The 1sσ level of FBe¹²⁺ at R = 1 bohr

An electron in ℝ³ has H = −½Δ − 9/r_A − 4/r_B in atomic units, with A and B fixed 1 apart. In ξ = r_A+r_B and η = r_B−r_A, 1sσ has axial angular momentum m = 0, no node in ξ and no node in η. We enclose the 1sσ eigenvalue E.

Bounds are rounded outwards (lower ones down, upper ones up). Gaps and percentages come from the printed numbers, unless stated otherwise.

At R = 0 the level is the 1s state of charge 13, at −169/2. At large R, 1sσ becomes A's n = 1 parabolic state with n₁ = 0, n₂ = 0, at −81/2. The multipole series −81/2 − 4/R estimates −44.5000, without proof.

With E = −2p², 2r_Ar_B(H−E) splits into
X = −∂(ξ²−1)∂ + p²(ξ²−1) − 13ξ on ξ > 1 and Y = −∂(1−η²)∂ + p²(1−η²) − 5η on |η| < 1.
Let α be X's lowest eigenvalue, and β Y's lowest. Both grow with p, and they cancel at the p of 1sσ. So any p and λ with α ≥ λ ≥ −β prove E ≥ −2p², and the reverse inequalities prove the reverse.

For a lower bound take p = 4.73 and λ = −3.95, and put ν = 13/2p = 650/473 and x = 9.46(ξ−1). Expand in Laguerre functions, f = e^(−x/2) Σ cₖLₖ(x). X is the diagonal 18.92(k+1/2) − ν(ν−1) − 13, plus D†D with D = x d/dx + x/2 − 177/473. D†D is a sum of squares that link neighbouring k. Dropping the squares that reach k ≥ 2 can only lower X + 3.95. It leaves a diagonal tail ≥ 37.7 and this form, exact in the proof and rounded here:
−0.1042c₀² + 18.82c₁² + (0.3742c₀ + c₁)².
Gaussian elimination, here and below on the exact form, gives the pivots 0.0358 (c₀), 15.9 (c₁). Each negative one counts an eigenvalue under λ, and with no negative pivot, α ≥ −3.95.

On series Σ (2l+1)uₗPₗ(η) of Legendre polynomials, Y − 3.95 has the form Σ [(2l+1)(l²+l−8.95)uₗ² + 5(l+1)(uₗ−uₗ₊₁)² + 22.3729(l+1)(l+2)(uₗ−uₗ₊₂)²/(2l+3)]. Dropping the squares that reach l ≥ 8 leaves a tail ≥ 63.05 and this symmetric 8×8 band matrix:
l | diagonal | to l+1 | to l+2 | pivot
0 | 10.97 | −5 | −14.92 | 11.0
1 | 21.00 | −10 | −26.85 | 18.7
2 | 63.52 | −15 | −38.35 | 28.1
3 | 132.9 | −20 | −49.72 | 40.1
4 | 243.8 | −25 | −61.02 | 57.7
5 | 408.5 | −30 | −72.28 | 114
6 | 555.7 | −35 | – | 287
7 | 813.0 | – | – | 707
With no negative pivot, β ≥ 3.95 and E ≥ −2(4.73)² ≥ −44.75.

For an upper bound keep every square, but set the coefficients with k ≥ 2 or l ≥ 8 to zero, which can only raise α and β. At p = 4.7, λ = −3.95 and ν = 65/47, X + 3.95 gives
−0.1797c₀² + 18.62c₁² + (0.3830c₀ + c₁)² + (−0.6170c₁)²,
which is about −0.033 at (c₀, c₁) = (1, 0), so α < −3.95. Y − 3.95 gives Σ [(2l+1)(l²+l−8.95)uₗ² + 5(l+1)(uₗ−uₗ₊₁)² + 22.09(l+1)(l+2)(uₗ−uₗ₊₂)²/(2l+3)], which is about −2.8 at (u₀, u₁, u₂, u₃, u₄, u₅, u₆, u₇) = (28, 22, 13, 7, 3, 1, 0, 0). So β < 3.95 and E < −44.18.

Keeping N Laguerre and L Legendre terms, and tuning p, gives these bounds on E. The spreads are the distances between the two bounds on α, and on β, at the true p.
N | L | α spread | β spread | lower | upper | gap/(−E) | time
0 | 0 | – | – | −159 | none | – | 5 ms
2 | 2 | 0.0001 | 13 | −135 | −30 | 236% | 7 ms
2 | 4 | 0.0001 | 4 | −69.2 | −42.1 | 61% | 6 ms
2 | 6 | 0.0001 | 0.2 | −45.5 | −44.4 | 2.5% | 6 ms
2 | 8 | 0.0001 | 0.003 | −44.521 | −44.504 | 0.038% | 8 ms
2 | 10 | 0.0001 | 2×10⁻⁵ | −44.50652 | −44.50580 | 0.0016% | 7 ms
3 | 12 | 8×10⁻⁷ | 5×10⁻⁸ | −44.5058652 | −44.5058613 | 8.8×10⁻⁶% | 8 ms
The first row, with no squares, solves 2p + 6.5/p − 42.25/p² = 18. With long cuts but one whole group of squares omitted, the bound is −116 without p²(1−η²) (161% too low), −47.2 without 5(1−η) (6.1% too low) and −45.10 without D†D (1.3% too low). The estimate −44.5000 was 0.013% too high.

Uncertified, the eigenfunctions of X and Y for 1sσ have ⟨ξ⟩ = 1.110, ⟨ξ²⟩ = 1.244, ⟨η⟩ = 0.887 and ⟨η²⟩ = 0.800. So ⟨1/r_A⟩ = 2(1.110 + 0.887)/(1.244 − 0.800) = 9.00, ⟨1/r_B⟩ = 2(1.110 − 0.887)/(1.244 − 0.800) = 1.00. Their unrounded values give ⟨−½Δ⟩ = 40.5 and, by the virial theorem, dE/dR = 4.0.

Changing B's charge at R = 1, cuts that reach a gap of 0.01% before rounding give:
Z_B | p | N | L | E
0 | 4.5 | 1 | 9 | [−40.502, −40.499]
1 | 4.6 | 2 | 9 | [−41.502, −41.500]
2 | 4.6 | 2 | 9 | [−42.503, −42.501]
3 | 4.7 | 2 | 9 | [−43.505, −43.503]
4 | 4.7 | 2 | 9 | [−44.508, −44.505]
5 | 4.8 | 2 | 9 | [−45.512, −45.509]
6 | 4.8 | 2 | 9 | [−46.516, −46.513]
The lowest m = 0 level is concave in Z_B, with slope −⟨1/r_B⟩, so the chords beside 4 prove 1.00 ≤ ⟨1/r_B⟩ ≤ 1.01.